Moment hierarchy for the spin-1/2 Heisenberg model on a bond-depleted simple cubic lattice, J = (1, 1, 1, 1)

Spins 1/2 sit on an infinite simple cubic lattice with 1/12 of its bonds removed. Its 3D cell has four sites (A1, A2, B1, B2), and B1(1,0,0) is B1 shifted by (1,0,0) cells. Each cell's eleven bonds form four symmetry classes:
class 1, J₁ = 1: A1–B1, A1–B1(1,0,0), A1–B1(0,0,−1), A1–B1(1,0,−1), A2–B2, A2–B2(1,0,0), A2–B2(0,0,−1), A2–B2(1,0,−1) (making sheets)
class 2, J₂ = 1: A1–A2(0,1,0) (making dimers)
class 3, J₃ = 1: A1–A2 (making dimers)
class 4, J₄ = 1: B1–B2 (making dimers)
H = Σ J Sᵢ·Sⱼ counts each bond once, with ħ = 1. Bound the ground-state energy per site, e.

Bounds and proved ranges are rounded outwards (lower ends down, upper ends up), and a tiny safety margin can shift even round values. Gaps and percentages come from the printed numbers.

Let c₁, c₂, c₃, c₄ be the means of ⟨S·S⟩ over each class. Then e = 2c₁ + 0.25 c₂ + 0.25 c₃ + 0.25 c₄. Squares give a first bound. Their four-spin terms cancel by S×S = iS, and an unbonded pair is given its extreme S·S.
Let S be A1's spin, and L₁ the sum over B1, B1(1,0,0), B1(0,0,−1), B1(1,0,−1), L₂ the spin of A2(0,1,0) and L₃ the spin of A2. For U = −3.8 S − 0.5 L₁ − 0.4 L₂ − 0.4 L₃ + iS×(L₁ + 0.9 L₂ + 0.9 L₃) and V = 1.9 + S·(L₁ + 0.9 L₂ + 0.9 L₃),
  0 ≤ U†·U + V² = 14.44 + 13.2 S·L₁ + 11.77 S·L₂ + 11.77 S·L₃ + L₁² + 1.75 L₁·L₂ + 1.75 L₁·L₃ + 0.7675 L₂² + 1.535 L₂·L₃ + 0.7675 L₃².
On average S·L₁ = 4c₁, S·L₂ = c₂, S·L₃ = c₃, L₁² ≤ 6, L₁·L₂ ≤ 1, L₁·L₃ ≤ 1, L₂² = 0.75, L₂·L₃ ≤ 0.25 and L₃² = 0.75, so 52.8 c₁ + 11.77 c₂ + 11.77 c₃ ≥ −25.475.
Let S be B1's spin, and L₁ the sum over A1, A1(−1,0,0), A1(0,0,1), A1(−1,0,1) and L₄ the spin of B2. For U = −3.1 S − 0.4 L₁ − 0.5 L₄ + iS×(0.9 L₁ + L₄) and V = 1.5 + S·(0.9 L₁ + L₄),
  0 ≤ U†·U + V² = 9.4575 + 9.23 S·L₁ + 10.3 S·L₄ + 0.7675 L₁² + 1.75 L₁·L₄ + L₄².
On average S·L₁ = 4c₁, S·L₄ = c₄, L₁² ≤ 6, L₁·L₄ ≤ 1 and L₄² = 0.75, so 36.92 c₁ + 10.3 c₄ ≥ −16.5625.
Multiplying by 0.02124 and 0.02379 and adding gives e ≥ −0.93512 + R, with the remainder R = 0.00021 c₁ + 0.000006 c₂ + 0.000006 c₃ + 0.00497 c₄ (rounded away from zero). Since c₁ ≥ −3/4, c₂ ≥ −3/4, c₃ ≥ −3/4 and c₄ ≥ −3/4, R ≥ −0.0039. So e ≥ −0.9391.

Any state bounds e from above. These repeat a unit along the given cell vectors, perhaps with commuting or disjoint gates on top, so that interval arithmetic can evaluate them on the infinite lattice.
optimized unit | repeated by | e ≤
four unentangled spins | (1,0,0) (0,1,0) (0,0,1) | −0.6875 + 10⁻⁶
four spins with 11 commuting gates exp(−iθSᶻSᶻ), one a bond, in local axes | (1,0,0) (0,1,0) (0,0,1) | −0.8224
one 16-site cluster | (1,1,−1) (1,0,1) (1,−1,−1) | −0.7854
one 16-site cluster joined by four 4-site gates | (1,1,−1) (1,0,1) (1,−1,−1) | −0.8253

The matrix ⟨P†Q⟩ over any list of operators is positive semidefinite in every state. A ground state averaged over symmetries keeps its energy, so entries can be equated under translations and 16 point operations, and many vanish or coincide by spin symmetries and time reversal. Optimizing over the remaining entries, or moments, is a semidefinite program, whose dual certificate is verified in interval arithmetic. Lists are centred on A1 and B1, with 1 included, and reach is the sum of an operator's sites' distances from the centre, in bonds. For example, with A1, B1, A2(0,1,0) as sites 0 to 2, the matrix's real part, summed over components, includes
P \ Q | S₀ | S₁ | S₂ | iS₀×S₁ | iS₀×S₂
S₀ | 3/4 | c₁ | c₂ | −c₁ | −c₂
S₁ | c₁ | 3/4 | ⟨S₁·S₂⟩ | c₁ | 0
S₂ | c₂ | ⟨S₁·S₂⟩ | 3/4 | 0 | c₂
iS₀×S₁ | −c₁ | c₁ | 0 | 3/8 − (1/2)c₁ | (1/2)⟨S₁·S₂⟩
iS₀×S₂ | −c₂ | 0 | c₂ | (1/2)⟨S₁·S₂⟩ | 3/8 − (1/2)c₂

rung | operators added (how many at each centre) | moments | e ≥ | relative gap to −0.8253 | uncertified c₁, c₂, c₃, c₄ | seconds
1 | Sᵢ to reach 1 (7+6) | 11 | −2.0626 | 150% | −0.75, −0.75, −0.75, −0.75 | <0.1
2 | Sᵢ to reach 3 (63+59) | 109 | −2.0626 | 150% | −0.75, −0.75, −0.75, −0.75 | <0.1
3 | Sᵢ·Sⱼ on bonds to reach 3 (32+29) | 188 | −1.3217 | 60% | −0.48, −0.47, −0.46, −0.50 | 0.1
4 | Sᵢ×Sⱼ on bonds to reach 3 (32+29) | 342 | −0.8917 | 8.0% | −0.33, −0.31, −0.31, −0.34 | 0.3
5 | rank-2 SᵢSⱼ on bonds to reach 3 (32+29) | 342 | −0.8917 | 8.0% | −0.33, −0.31, −0.31, −0.34 | 0.2
6 | products of spins two steps apart to reach 2 (99+78) | 885 | −0.8717 | 5.6% | −0.32, −0.29, −0.30, −0.34 | 0.9
7 | three-spin products to reach 2 (60+40) | 1068 | −0.8710 | 5.5% | −0.32, −0.29, −0.30, −0.35 | 2
8 | Sᵢ to reach 5 (231+227); Sᵢ×Sⱼ on bonds to reach 5 (106+93) | 4253 | −0.8629 | 4.6% | −0.32, −0.28, −0.30, −0.34 | 45
Rank 2 is the symmetric traceless part of the tensor product, and pairs two steps apart get all three products. Three-spin products live on connected triples, as Sᵢ(Sⱼ·Sₖ) and Sᵢ·(Sⱼ×Sₖ). The levels of a three-arm star require c₁ + c₂ + c₃ ≥ −1.25, but rungs 1, 2 and 3 have −2.25, −2.25 and −1.41. Rung 4 has −0.95.

Starting from rung 7's −0.8710, each group of operators is either dropped or extended by one shell, and the extensions' gains were used to choose rung 8:
operators | e ≥ if dropped | next reach (how many) | moments | e ≥ if extended
Sᵢ | −0.8950 | 4 (129+125) | 1926 | −0.8677
Sᵢ·Sⱼ on bonds | −0.8716 | 5 (106+93) | 1604 | −0.8710
Sᵢ×Sⱼ on bonds | −0.8847 | 5 (106+93) | 2116 | −0.8677
rank-2 SᵢSⱼ on bonds | −0.8711 | 5 (106+93) | 2652 | −0.8710
products of spins two steps apart | −0.8866 | not run | – | –
three-spin products | −0.8717 | 3 (164+136) | 1553 | −0.8702
Dropping Sᵢ costs most, 0.024 or 53% of that rung's gap. Adding Sᵢ·Sⱼ on bonds gained 0.7409 at first, but only 0.0006 of that is lost by dropping them now.

Rung 8 raises the −0.9391 worked out above to −0.8629, with a separate certificate that isn't printed. So −0.8629 ≤ e ≤ −0.8253, which is 0.1378 to 0.1754 below the unentangled state's −0.6875. Quantum Monte Carlo on 1536 sites at temperature 1/40 gives an uncertified −0.8406 ± 0.0001, 59% of the way from the lower bound to the upper. Minimizing and maximizing a mean under rung 7 and e ≤ −0.8253 bounds it too.
symmetry-averaged mean | rung 8, uncertified | best trial state | proved range
c₁ | −0.315 | −0.309 | −0.347 to −0.253
c₂ | −0.284 | −0.192 | −0.477 to −0.024
c₃ | −0.302 | −0.308 | not run
c₄ | −0.343 | −0.326 | −0.528 to −0.123
S·S on A1–B2 (2 steps) | 0.217 | not run | 0.108 to 0.248
S·S on A1–A1(1,0,0) (2 steps) | 0.213 | not run | ≥ 0.099
S·S on A1–A2(1,0,0) (3 steps) | −0.207 | not run | −0.314 to −0.029
S·S on A1–A2(1,1,0) (3 steps) | −0.198 | not run | not run
S·S on A1–B2(−1,0,0) (4 steps) | 0.201 | not run | not run

At other values of J₄, rung 7 and a state with commuting gates, its repeating unit and angles chosen afresh for each row, give these bounds, beside the rung's uncertified means:
J₄ | e ≥ | e ≤ | relative gap | c₁ | c₂ | c₃ | c₄ | S·S on A1–B2
0.25 | −0.8148 | −0.7709 | 5.7% | −0.33 | −0.28 | −0.28 | −0.25 | 0.21
0.5 | −0.8315 | −0.7864 | 5.7% | −0.33 | −0.28 | −0.29 | −0.28 | 0.21
0.75 | −0.8503 | −0.8035 | 5.8% | −0.32 | −0.28 | −0.30 | −0.32 | 0.22
1.25 | −0.8935 | −0.8429 | 6.0% | −0.31 | −0.29 | −0.31 | −0.37 | 0.22
1.5 | −0.9175 | −0.8651 | 6.1% | −0.31 | −0.30 | −0.32 | −0.40 | 0.22
2 | −0.9699 | −0.9141 | 6.1% | −0.29 | −0.31 | −0.34 | −0.44 | 0.22